Lower bounds from spin-reflection positivity for a C₁₂H₁₂ non-Kekulé diradical with one square in the Pariser–Parr–Pople model

The molecule is C₁₂H₁₂, with the SMILES [CH2]C=CC=CC1=CC(C([CH2])=C)=C1. Its 12 carbons, numbered in that order, have one π orbital each, and the 12 bonds are 1–2–…–10, 6–12, 8–12 and 9–11. The Hamiltonian is H = −t Σ hᵢⱼ + U Σ nᵢ↑nᵢ↓ + Σ Vᵢⱼ(nᵢ − 1)(nⱼ − 1), where hᵢⱼ = Σσ (c†ᵢσ cⱼσ + h.c.) hops along a bond. Here t = 2.4 eV and U = 11.26 eV. The geometry is idealized as flat, with bonds of 1.4 Å, regular rings, radial bonds from the rings and 120° angles in the chains; 1–2–3–4, 2–3–4–5, 3–4–5–6, 4–5–6–12 and 7–8–9–11 are trans. The last sum has each pair of atoms once. At r Å apart, Vᵢⱼ is Ohno's form U/√(1 + (Ur/14.4)²) rounded to 0.01 eV, which at the shortest distances gives 7.59 eV at 1.40 Å, 6.11 eV at 1.98 Å and 5.25 eV at 2.425 Å.

E(M) is the lowest energy of this finite lattice model with 12 π electrons and Sᶻ = M, that is, with total spin at least M. We certify these energies and the spin gap.

Bounds are rounded outwards (lower ones down, upper ones up), unless marked ≈. Differences and percentages come from the printed numbers.

Atoms 1, 3, 5, 7, 9 and 12 form one sublattice, against six in the other, and we start from half the difference, M = 0. Exchange particles and holes for the down spins, with a sign on one sublattice. A state becomes a 924×924 matrix W, indexed by the occupations a of six up electrons and b of six down holes. H acts as L(W) = TW + WT + D∘W, where T is the spinless hopping, ∘ multiplies entries, and D(a, b) = ½Σᵢⱼ Vᵢⱼ(aᵢ − bᵢ)(aⱼ − bⱼ) with Vᵢᵢ = 11.26 eV. Moving one electron from atom 1 to 2 costs D = 11.26 − 7.59 = 3.67 eV. The matrix V has no eigenvalue below 1.74 eV, so the cross term −a·Vb is minus a Gram matrix.

Replacing a Hermitian W by |W| can't raise that term and changes no other, so some lowest state has W₀ ⪰ 0 (Lieb). If W ≻ 0 and L(W) ⪰ eW, then E(0) tr(W₀W) = tr(W₀L(W)) ≥ e tr(W₀W). This matrix form of Barta's bound needs only 924×924 factorizations for 853,776 amplitudes. The Hückel levels are ±5.604, ±4.286, ±3.605, ±2.400, ±0.766 and 0 (twice) eV. W = 1 has L(W) = 2T, so the lowest six give e ≈ 2×(−16.661) = −33.322 eV. The best determinant found gives −22.34605 eV and a converged Lanczos vector −23.67162 eV. Errors below are measured from the latter, as shares of the correlation energy between the two, 1.32557 eV.

The matrix exp(−βT) is a projected spin-density-wave state, and multiplying its entries by exp(−gD), a Jastrow factor, keeps it positive (β and g are in 1/eV). With tr W² = 1 and δ = 10⁻⁷ added to the diagonal, the largest e and the Rayleigh quotient bracket E(0) (a dash is below −100):

β | g = 0 | g = 0.02 | g = 0.05 | g = 0.07 | g = 0.1
0.3 | [−35, −21.9] | [−26.3, −21.6] | [−25.6, −21.0] | [−25.9, −20.5] | [−26.4, −19.6]
0.5 | [–, −22.6] | [−71, −22.90] | [−27.6, −23.03] | [−24.7, −22.92] | [−25.2, −22.5]
0.7 | [–, −22.2] | [–, −22.79] | [−40, −23.25] | [−27.4, −23.34] | [−25.2, −23.21]
1.5 | [–, −21.4] | [–, −22.2] | [−69, −22.99] | [−50, −23.28] | [−38, −23.43]
3 | [–, −21.1] | [–, −21.9] | [−84, −22.80] | [−63, −23.13] | [−47, −23.35]
10 | [–, −21.1] | [–, −21.9] | [–, −22.73] | [–, −23.07] | [–, −23.30]

The best lower bound here, at β = 0.5 and g = 0.07, errs by 78%, and the best upper bound, at β = 1.5 and g = 0.1, by 18%. The latter state's own lower bound is worse than that of W = 1. Lanczos vectors grown from W = 1 needn't be positive, so δ is tuned for their lower bounds.

steps | least eigenvalue of W | δ | E(0) ≥ | error | E(0) ≤ | error
4 | −0.03 | 0.1 | −28.57 | 370% | −19.658 | 303%
8 | −0.005 | 0.03 | −25.05 | 104% | −23.228 | 33%
12 | −0.003 | 0.03 | −26.78 | 234% | −23.552 | 9.0%
16 | −0.004 | 0.1 | −28.20 | 342% | −23.648 | 1.8%
24 | −2×10⁻⁴ | 0.001 | −24.45 | 59% | −23.67119 | 0.032%
32 | −4×10⁻⁵ | 3×10⁻⁴ | −23.95 | 21% | −23.67159 | 0.0023%

After 123 Lanczos steps, W's eigenvalues begin 0.625, 0.616, 0.193, 0.190 and 0.158, and 16 of the 924 are below 10⁻⁷. With δ = 10⁻⁹ it proves −23.67163 ≤ E(0) ≤ −23.67162 eV, in 16 s. Other sectors go the same way.

M | size of W | free electrons | E(M) ≥ | E(M) ≤ | E(M) − E(M − 1)
0 | 924 | −33.322 | −23.6717 | −23.6716 | –
1 | 792 | −33.322 | −23.5851 | −23.5850 | [0.0865, 0.0867]
2 | 495 | −31.790 | −22.5285 | −22.5283 | [1.0565, 1.0568]
3 | 220 | −26.990 | −18.9663 | −18.9662 | [3.5620, 3.5623]
4 | 66 | −19.780 | −13.6244 | −13.6243 | [5.3418, 5.3420]
5 | 12 | −11.208 | −7.8604 | −7.8603 | [5.7639, 5.7641]
6 | 1 | 0.000 | 0.0000 | 0.0000 | [7.8603, 7.8604]

So the ground state is a singlet, and the lowest state of higher spin is 0.0865 to 0.0867 eV above it, against 0.000 eV for free electrons.